Bounds on the charge dispersion of a superconducting island with Josephson energy 3 cos φ + 30 cos 3φ

A superconducting island has H = 4(n − g)² + V in units of its charging energy e²/2C, with V = 3 cos φ + 30 cos 3φ. The phase φ has period 2π, and n = −i d/dφ counts Cooper pairs, with no cut-off. The offset charge is g. V has a local minimum of −33.0 at φ = π; local minima of −28.5 at φ ≈ ±1.06; local maxima of 28.5 at φ ≈ ±2.08; a local maximum of 33.0 at φ = 0. Bound the charge dispersion, Δ, which is the ground energy at g = ½ minus that at g = 0.

Bounds, including derived ones, are rounded outwards (lower ones down, upper ones up). The relative width of Δ's interval comes from the printed numbers.

Gauging g away makes ψ periodic at g = 0 and antiperiodic at g = ½. Let E₀ be the lowest periodic level, and E₊ and E₋ the lowest even and odd antiperiodic ones, so that Δ = min(E₊, E₋) − E₀. In z = cos φ, V = 120z³ − 87z. Each of these states has the sign of a known function G, so μₜ = ∫zᵗ Gψ dφ are moments of a positive measure (Handy and Bessis). Write (H − E)Gh = GR, with primes for d/dz. Then ∫GRψ = 0 for h = zᵗ is their recursion, and their Hankel minors are nonnegative.
For E₀, with G = 1 and μ₀ = 1:
  R = (4z² − 4)h″ + 4zh′ + (120z³ − 87z − E)h
  120μₜ₊₃ − 87μₜ₊₁ + [4t² − E]μₜ − 4t(t − 1)μₜ₋₂ = 0
  μ₃ = (E + 87μ₁)/120
  μ₄ = (−4μ₁ + Eμ₁ + 87μ₂)/120
  μ₅ = (320 + 29E + 2523μ₁ − 640μ₂ + 40Eμ₂)/4800
  μ₂μ₄ − μ₃² = (−E² − 174Eμ₁ − 7569μ₁² − 480μ₁μ₂ + 120Eμ₁μ₂ + 10440μ₂²)/14400 ≥ 0
For E₊, with G = cos(φ/2) and μ₀ = 1:
  R = (4z² − 4)h″ + (8z − 4)h′ + (120z³ − 87z + 1 − E)h
  120μₜ₊₃ − 87μₜ₊₁ + [(2t + 1)² − E]μₜ − 4tμₜ₋₁ − 4t(t − 1)μₜ₋₂ = 0
  μ₃ = (−1 + E + 87μ₁)/120
  μ₄ = (4 − 9μ₁ + Eμ₁ + 87μ₂)/120
  μ₅ = (291 + 29E + 2843μ₁ − 1000μ₂ + 40Eμ₂)/4800
  μ₂μ₄ − μ₃² = (−1 + 2E − E² + 174μ₁ − 174Eμ₁ + 480μ₂ − 7569μ₁² − 1080μ₁μ₂ + 120Eμ₁μ₂ + 10440μ₂²)/14400 ≥ 0
For E₋, with G = sin(φ/2) and μ₀ = 1:
  R = (4z² − 4)h″ + (8z + 4)h′ + (120z³ − 87z + 1 − E)h
  120μₜ₊₃ − 87μₜ₊₁ + [(2t + 1)² − E]μₜ + 4tμₜ₋₁ − 4t(t − 1)μₜ₋₂ = 0
  μ₃ = (−1 + E + 87μ₁)/120
  μ₄ = (−4 − 9μ₁ + Eμ₁ + 87μ₂)/120
  μ₅ = (291 + 29E + 2203μ₁ − 1000μ₂ + 40Eμ₂)/4800
  μ₂μ₄ − μ₃² = (−1 + 2E − E² + 174μ₁ − 174Eμ₁ − 480μ₂ − 7569μ₁² − 1080μ₁μ₂ + 120Eμ₁μ₂ + 10440μ₂²)/14400 ≥ 0

An h with R > 0 contradicts this, and so excludes E. For G = 1 and E = −11,
  h = z⁷ − 0.6z⁵ − 1.2z⁴ − 0.5z³ + 0.2z² + z + 0.39
  h′ = 7z⁶ − 3z⁴ − 4.8z³ − 1.5z² + 0.4z + 1
  h″ = 42z⁵ − 12z³ − 14.4z² − 3z + 0.4
  R = 120z¹⁰ − 159z⁸ + 63z⁷ − 7.8z⁶ − 106.2z⁵ + 73.5z⁴ + 53.9z³ − 24z² − 6.93z + 2.69
R is positive for −1 < z < 1, with minimum 0.029 at z ≈ −0.936. Here h changes sign at z ≈ −0.432. Kept only where h < 0, so that hR < 0, the test function is a trial state of energy below E, so E₀ < −11.
For G = sin(φ/2) and E = −15,
  h = −z⁵ − z⁴ + 1.3z² + 1.4z + 0.616
  h′ = −5z⁴ − 4z³ + 2.6z + 1.4
  h″ = −20z³ − 12z² + 2.6
  R = −120z⁸ − 120z⁷ + 87z⁶ + 107z⁵ + 52z⁴ + 24.82z³ − 21.8z² − 9.592z + 5.056
R is positive for −1 < z < 1. As h > 0 too, the local energy E + R/h exceeds E, and E₋ > −15 (Barta).
The table has the best bounds found as more moments are used, each with an exactly checked h. Diagonalization guides the search for E.

moments up to | E₀ | E₊ | E₋ | Δ | seconds
z⁴ | [−31.3, 29.5] | [−27.6, 32.0] | [−31.0, 29.8] | ≤ 61.1 | 0.1
z⁶ | [−18.7, 1.0] | [−14.9, 6.1] | [−17.8, 0.9] | ≤ 19.6 | 0.1
z⁸ | [−17.3, −0.2] | [−11.4, −6.3] | [−14.4, −4.3] | ≤ 11 | 0.1
z¹⁰ | [−13.0, −11.3] | [−9.0, −7.4] | [−12.9, −11.77] | ≤ 1.23 | 0.1
z¹² | [−12.36, −12.13] | [−8.343, −8.260] | [−12.31, −12.17] | ≤ 0.19 | 0.2
z¹⁶ | [−12.2479, −12.2456] | [−8.3022, −8.3004] | [−12.2411, −12.2399] | [0.0045, 0.0080] | 0.2
z²⁰ | [−12.246752, −12.246741] | [−8.3013627, −8.3013580] | [−12.2404896, −12.2404852] | [0.0062514, 0.0062668] | 0.4
z²⁴ | [−12.24674637, −12.24674634] | [−8.30136018, −8.30136017] | [−12.24048738, −12.24048736] | [0.00625896, 0.00625901] | 0.5

The last interval for Δ has a width of 8.0×10⁻⁶ times its midpoint. At g = ½ the ground state is odd about φ = 0 in this gauge, and the first excitation energy lies in [3.93912718, 3.93912721].

The same method gives Δ as the capacitance is scaled, with V and the unit of energy kept. The factor 3 was not tried, as diagonalization gives too small a Δ there.

factor | Δ
0.5 | [0.40514, 0.40560]
1 | [0.00625896, 0.00625901]
2 | [0.0000054039, 0.0000054054]